Local energies of the spin-1 Heisenberg comb with single-ion anisotropy and a field along z

Each cell n ∈ ℤ has spins aₙ and bₙ of length 1 (ħ = 1), and

H = Σₙ [aₙ·aₙ₊₁ + 2 aₙ·bₙ − 0.25 [(aᶻₙ)² + (bᶻₙ)²] − 1.5 (aᶻₙ + bᶻₙ)].

Bound the ground-state energy per cell, e, by Barta's inequality with Jastrow functions.

Bounds are rounded outwards (lower ones down, upper ones and ⟨H⟩ up), but values after ≈ are rounded to the nearest. Gaps come from the printed bounds.

Turning a₁, b₂, a₃, b₄, … by π about z leaves no positive off-diagonal element. The ground state is then nonnegative, so for any ψ > 0, e is an average of the local energy Hψ/ψ per cell over configurations, and at least its minimum. For spins of length s and z component m, put ψ = φ Π √binomial(2s, s + m). A step from m to m ± 1 then contributes s ∓ m in place of a square root. A pattern lists the sites in the order a₁, b₁, a₂, … and repeats. In patterns, +, 0 and − are m = 1, 0 and −1.

For φ = 1 the local energy is −0.5 on ++, −2.75 on +0, −5.5 on +−, −4.75 on 0+, −7 on ++−+, −8.125 on +0−+ and −9.5 on +−−+, and a search of all patterns finds nothing lower than −9.5.

For φ = Πₙ u^((aᶻₙ)² + (bᶻₙ)²), lowering aᶻₙ and raising aᶻₙ₊₁ multiplies φ by u^(−2aᶻₙ + 2aᶻₙ₊₁ + 2); lowering aᶻₙ and raising bᶻₙ, by u^(−2aᶻₙ + 2bᶻₙ + 2) (with the values before the move).

pattern | local energy | at u = 10/7
++ | −0.5 | −0.5000
+0 | −2.75 | −2.7500
+− | −1.5 − 4u⁻² | −3.4600
0+ | −3.75 − u² | −5.7908
00 | −3u² | −6.1224
+0−+ | −4.125 − 4u⁻² | −6.0850
+−−+ | −3.5 − 6u⁻² | −6.4400

Each piece of the local energy depends on at most three consecutive spins, so a configuration is a path through overlapping words, and the lowest is a cycle. The table shows a few, including the lowest from a search of them all, the pattern +−−+, so e ≥ −6.44.

For φ = Πₙ u^(bᶻₙ) v^((aᶻₙ)²) w^(aᶻₙbᶻₙ) t^(bᶻₙaᶻₙ₊₁), lowering aᶻₙ and raising aᶻₙ₊₁ multiplies φ by v^(−2aᶻₙ + 2aᶻₙ₊₁ + 2) w^(−bᶻₙ + bᶻₙ₊₁) t^(−bᶻₙ₋₁ + bᶻₙ); lowering aᶻₙ and raising bᶻₙ, by u v^(−2aᶻₙ + 1) w^(aᶻₙ − bᶻₙ − 1) t^(−bᶻₙ₋₁ + aᶻₙ₊₁).

pattern | local energy | at u = 6/5, v = 7/6, w = 3/5, t = 6/5
++ | −0.5 | −0.5000
+0 | −0.75 − 2uv⁻¹t | −3.2186
+− | −1.5 − 4uv⁻¹wt² | −5.0547
0+ | −1.75 − 2u⁻¹vt − v² | −5.4444
++0− | −0.125 − w⁻²t² − uv | −5.5250
++−− | 0.5 − 2v⁻²w⁻²t² | −5.3776
+0−+ | −3.125 − 2(u⁻¹v⁻¹wt⁻¹ + v⁻²wt⁻¹) − uv⁻¹t⁻² | −5.2883
+−00 | −1.25 − 0.5(u⁻¹vw⁻¹t⁻² + uvw⁻¹t²) − wt⁻¹ − 2uv⁻¹w | −5.2269
0+00 | −0.875 − 0.5(u⁻¹vw⁻¹t + v²w⁻¹t + v²wt⁻¹ + uvw⁻¹t⁻¹) − u⁻¹v | −5.4931
0+−+ | −3.125 − 2u⁻¹v⁻¹wt − u⁻¹vt² | −5.5536

With words of five spins, the search finds no cycle below the pattern 0+−+, so e ≥ −311/56 ≈ −5.5536.

A matrix-product state of bond dimension 32 gives e ≤ −4.821. Each row below optimizes one factor for every product of z components of its type, but for the conserved total, whose factor affects only ⟨H⟩ and is tuned for that. Distances count places in the order above. The factors printed above were simplified, so a row of the same type can do better. A gap is the distance to −4.821 as a fraction of that bound's depth below the infinite-temperature energy of −1/3.

products | factors | e ≥ | gap | some lowest patterns | ⟨H⟩ in ψ | time without ⟨H⟩
one site | 3 | −6.340 | 34% | 00, +−−+ | −3.378 | 0.01 s
pairs, distance ≤ 1 | 5 | −5.379 | 12% | ++−−, +0−+, +−00 | −4.316 | 0.03 s
pairs, distance ≤ 2 | 7 | −5.103 | 6.3% | +−−+, 0+−+, +00000 | −4.623 | 0.1 s
pairs, distance ≤ 3 | 9 | −5.084 | 5.9% | +−−+, 0+−+, ++++−−−− | −4.627 | 0.6 s
degree ≤ 4, distance ≤ 1 | 11 | −5.324 | 11% | +−, 0+, ++−0 | −4.326 | 0.05 s
degree ≤ 4, distance ≤ 2 | 27 | −5.007 | 4.1% | +000, +0−+, +−00 | −4.644 | 0.7 s

So local energies and that state give −5.007 ≤ e ≤ −4.821. The lower bound comes from the optimized factors of the row “degree ≤ 4, distance ≤ 2”, by a separate certificate that is not printed. For comparison, locally translation-invariant density matrices on six spins give e ≥ −4.891 (2 s), a gap of 0.070, which is 2.7 times narrower than the 0.186 of local energies. Altogether, with those density matrices, −4.891 ≤ e ≤ −4.821.